Euler–Rayleigh sums for a confined well on the line

(a) A particle on the line is kept in |x| < 1, with ∂ψ/∂n = −2ψ at |x| = 1. It has H = p² − λv, with ħ = 1 and v = 2 − x⁴. Enclose the coupling λ₁ above which it has a negative level. Also bound the next such coupling λ₂ with the same symmetry.
(b) As in (a), with v = 3 − x⁴.

Bounds are rounded outwards (lower ones down, upper ones up). Gaps and percentages come from the rounded numbers as printed.

(a) The lowest state f is even, so work on 0 < x < 1. The wall sets f′(1) = −2f(1). The regular solution of −f″ = λvf is Σ(−λ)ᵏfₖ, with f₀ = 1, and each xⁿ in vfₖ puts xⁿ⁺²/((n + 1)(n + 2)) into fₖ₊₁. With cₖ = fₖ(1) + fₖ′(1)/2, Σ(−λ)ᵏcₖ is entire of order ½ and equals Π(1 − λ/λⱼ). Newton's identities give sₖ = Σλⱼ⁻ᵏ, and sₖ^(−1/k) < λ₁ < sₖ₋₁/sₖ.

Order 1:
  f₁ = x² − x⁶/30
  c₁ = 2 − 2/15 = 28/15
  s₁ = c₁ = 28/15
so λ₁ ≥ 0.5357.

Order 2:
  f₂ = x⁴/6 − 2x⁸/105 + x¹²/3960
  c₂ = 1/2 − 2/21 + 7/3960 = 11269/27720
  s₂ = c₁s₁ − 2c₂ = 784/225 − 11269/13860 = 61709/23100
so λ₁ ≥ 0.6118 and λ₁ ≤ 0.6988.

Order 3:
  f₃ = x⁶/90 − 43x¹⁰/18900 + 271x¹⁴/2522520 − x¹⁸/1211760
  c₃ = 2/45 − 43/3150 + 271/315315 − 1/121176 = 61065959/1929727800
  s₃ = c₁s₂ − c₂s₁ + 3c₃ = 61709/12375 − 11269/14850 + 61065959/643242600 = 514911557/119119000
so λ₁ ≥ 0.61387 and λ₁ ≤ 0.618.

So 0.61387 ≤ λ₁ ≤ 0.61800, a gap of 0.67% of λ₁ itself. Numerically (uncertified) λ₁ ≈ 0.613983. On the same scale the lower bounds 0.53570, 0.61180 and 0.61387 miss it by 13%, 0.36% and 0.018%, and the upper bounds 0.69880 and 0.61800 by 14% and 0.65%.

Removing the first term from s₂, which works best, gives λ₂ ≥ (61709/23100 − 1/0.618²)^(−1/2) ≥ 4.3, against about 7.79 (uncertified).

(b) Order 1:
  f₁ = 3x²/2 − x⁶/30
  c₁ = 3 − 2/15 = 43/15
  s₁ = c₁ = 43/15
so λ₁ ≥ 0.3488.

Order 2:
  f₂ = 3x⁴/8 − x⁸/35 + x¹²/3960
  c₂ = 9/8 − 1/7 + 7/3960 = 13637/13860
  s₂ = c₁s₁ − 2c₂ = 1849/225 − 13637/6930 = 72187/11550
so λ₁ ≥ 0.4 and λ₁ ≤ 0.4587.

Order 3:
  f₃ = 3x⁶/80 − 43x¹⁰/8400 + 271x¹⁴/1681680 − x¹⁸/1211760
  c₃ = 3/20 − 43/1400 + 271/210210 − 1/121176 = 116330407/964863900
  s₃ = c₁s₂ − c₂s₁ + 3c₃ = 3104041/173250 − 586391/207900 + 116330407/321621300 = 690489617/44669625
so λ₁ ≥ 0.401437 and λ₁ ≤ 0.404327.

So 0.401437 ≤ λ₁ ≤ 0.404327, a gap of 0.72% of λ₁ itself. Numerically (uncertified) λ₁ ≈ 0.4015137. On the same scale the lower bounds 0.348800, 0.400000 and 0.401437 miss it by 13%, 0.38% and 0.019%, and the upper bounds 0.458700 and 0.404327 by 14% and 0.70%.

Removing the first term from s₂, which works best, gives λ₂ ≥ (72187/11550 − 1/0.404327²)^(−1/2) ≥ 2.7, against about 4.91 (uncertified).